Moment hierarchy for a compass–Γ-type model on the checkerboard lattice, K = (−1, −1), Γ = −0.3

Spins 1/2 with Pauli matrices σ = (X, Y, Z) sit on the infinite checkerboard lattice (a square lattice with both diagonals in every other square). Its 2D cell has four sites (A1 to A4), and A2(−1,0) is A2 shifted by (−1,0) cells. Each cell's twelve bonds form two symmetry classes:
class 1, K₁ = −1: x-bonds A1–A2(−1,0), A1–A3, A2–A4, A3–A4(−1,0); y-bonds A1–A2, A1–A3(0,−1), A2–A4(0,−1), A3–A4 (making a connected net)
class 2, K₂ = −1: z-bonds A1–A4, A1–A4(−1,−1), A2–A3, A2–A3(1,−1) (making chains)
H = Σ K σᵞᵢσᵞⱼ + Γ Σ (σᵅᵢσᵝⱼ + σᵝᵢσᵅⱼ) counts each bond once, with Γ = −0.3. Here γ is the bond's own axis, and α and β are the other two. Bound the ground-state energy per site, e.

Bounds and proved ranges are rounded outwards (lower ends down, upper ends up). Gaps and percentages come from the printed numbers.

Let k₁, k₂ be the means of ⟨σᵞσᵞ⟩ over each class and g₁, g₂ those of ⟨σᵅσᵝ + σᵝσᵅ⟩ over each class. Then e = −2k₁ − k₂ − 0.6 g₁ − 0.3 g₂. A symmetry that permutes the bonds' axes permutes X, Y and Z with them, by a rotation that includes time reversal if the permutation is odd. One bond is diagonal in Bell states, with levels 1, 1, −0.4, −1.6. Term by term, e ≥ −3 × 1.6 = −4.8000.

Any state bounds e from above. These repeat a unit along the given cell vectors, perhaps with commuting or disjoint gates on top, so that interval arithmetic can evaluate them on the infinite lattice.
optimized unit | repeated by | e ≤
four unentangled spins | (1,0) (0,1) | −1.6 + 10⁻⁶
four spins with 12 commuting gates exp(−iθSᶻSᶻ), one a bond, in local axes | (1,0) (0,1) | −1.8361
one 16-site cluster | (2,0) (1,−2) | −1.8089
one 16-site cluster joined by three 4-site gates | (2,0) (1,−2) | −1.8879

The matrix ⟨P†Q⟩ over any list of operators is positive semidefinite in every state. A ground state averaged over symmetries keeps its energy, so entries can be equated under translations and 16 point operations, and many vanish or coincide by spin symmetries and time reversal. Optimizing over the remaining entries, or moments, is a semidefinite program, whose dual certificate is verified in interval arithmetic. The list is centred on A1, with 1 included, and reach is the sum of an operator's sites' distances from the centre, in bonds. For example, with A1, A3, A2, A4 as sites 0 to 3, the matrix's real part includes
P \ Q | X₀ | X₁ | Y₃ | iZ₀Y₂ | iZ₀Z₁
X₀ | 1 | k₁ | (1/2)g₂ | k₁ | (1/2)g₁
X₁ | k₁ | 1 | ⟨X₁Y₃⟩ | 0 | (1/2)g₁
Y₃ | (1/2)g₂ | ⟨X₁Y₃⟩ | 1 | 0 | 0
iZ₀Y₂ | k₁ | 0 | 0 | 1 | ⟨Z₁Y₂⟩
iZ₀Z₁ | (1/2)g₁ | (1/2)g₁ | 0 | ⟨Z₁Y₂⟩ | 1

rung | operators added (how many) | moments | e ≥ | relative gap to −1.8879 | uncertified k₁, k₂, g₁, g₂ | seconds
1 | X, Y, Z to reach 1 (21); H's own bond strings to reach 1 (18) | 35 | −2.1314 | 13% | 0.48, 0.48, 0.76, 0.76 | <0.1
2 | X, Y, Z to reach 3 (141); H's own bond strings to reach 2 (36) | 319 | −2.0948 | 11% | 0.46, 0.46, 0.79, 0.79 | 0.7
3 | other Pauli strings on bonds to reach 2 (72) | 822 | −1.9571 | 3.7% | 0.42, 0.41, 0.79, 0.78 | 2
4 | X, Y, Z to reach 5 (357); H's own bond strings to reach 3 (90) | 1910 | −1.9486 | 3.2% | 0.42, 0.41, 0.79, 0.78 | 13

Starting from rung 3's −1.9571, each group of operators is either dropped or extended by one shell, and the extensions' gains were used to choose rung 4:
operators | e ≥ if dropped | next reach (how many) | moments | e ≥ if extended
X, Y, Z | −2.0924 | 4 (237) | 989 | −1.9511
H's own bond strings | −1.9592 | 3 (90) | 1534 | −1.9569
other Pauli strings on bonds | −2.0948 | 3 (180) | 2314 | −1.9520
Dropping other Pauli strings on bonds costs most, 0.1377 or 199% of that rung's gap. Of the extensions that were run, that of X, Y, Z gains most, 0.006 or 8.7% of that rung's gap.

Rung 4 raises the −4.8000 found by hand to −1.9486, with a separate certificate that isn't printed. So −1.9486 ≤ e ≤ −1.8879, which is 0.2879 to 0.3486 below the unentangled state's −1.6. Diagonalizing 16 sites with periods (2,0) (0,2) gives an uncertified −1.8929. Minimizing and maximizing a mean under rung 3 and e ≤ −1.8879 bounds it too.
symmetry-averaged mean | rung 4, uncertified | best trial state | proved range
k₁ | 0.418 | 0.395 | 0.304 to 0.509
k₂ | 0.408 | 0.390 | 0.219 to 0.607
g₁ | 0.785 | 0.790 | not run
g₂ | 0.778 | 0.781 | 0.411 to 1.056

At other values of Γ, rung 3 and a state with commuting gates, its repeating unit and angles chosen afresh for each row, give these bounds, beside the rung's uncertified means:
Γ | e ≥ | e ≤ | relative gap | k₁ | k₂ | g₁ | g₂
−0.9 | −3.4292 | −3.2268 | 6.3% | 0.39 | 0.39 | 0.84 | 0.83
−0.7 | −2.9311 | −2.7628 | 6.1% | 0.40 | 0.40 | 0.83 | 0.82
−0.5 | −2.4388 | −2.2991 | 6.1% | 0.41 | 0.40 | 0.82 | 0.81
−0.1 | −1.5307 | −1.3770 | 11% | 0.46 | 0.45 | 0.51 | 0.50
0.1 | −1.5050 | −1.2967 | 16% | 0.48 | 0.47 | −0.28 | −0.27
0.5 | −2.0566 | −1.8150 | 13% | 0.42 | 0.41 | −0.55 | −0.53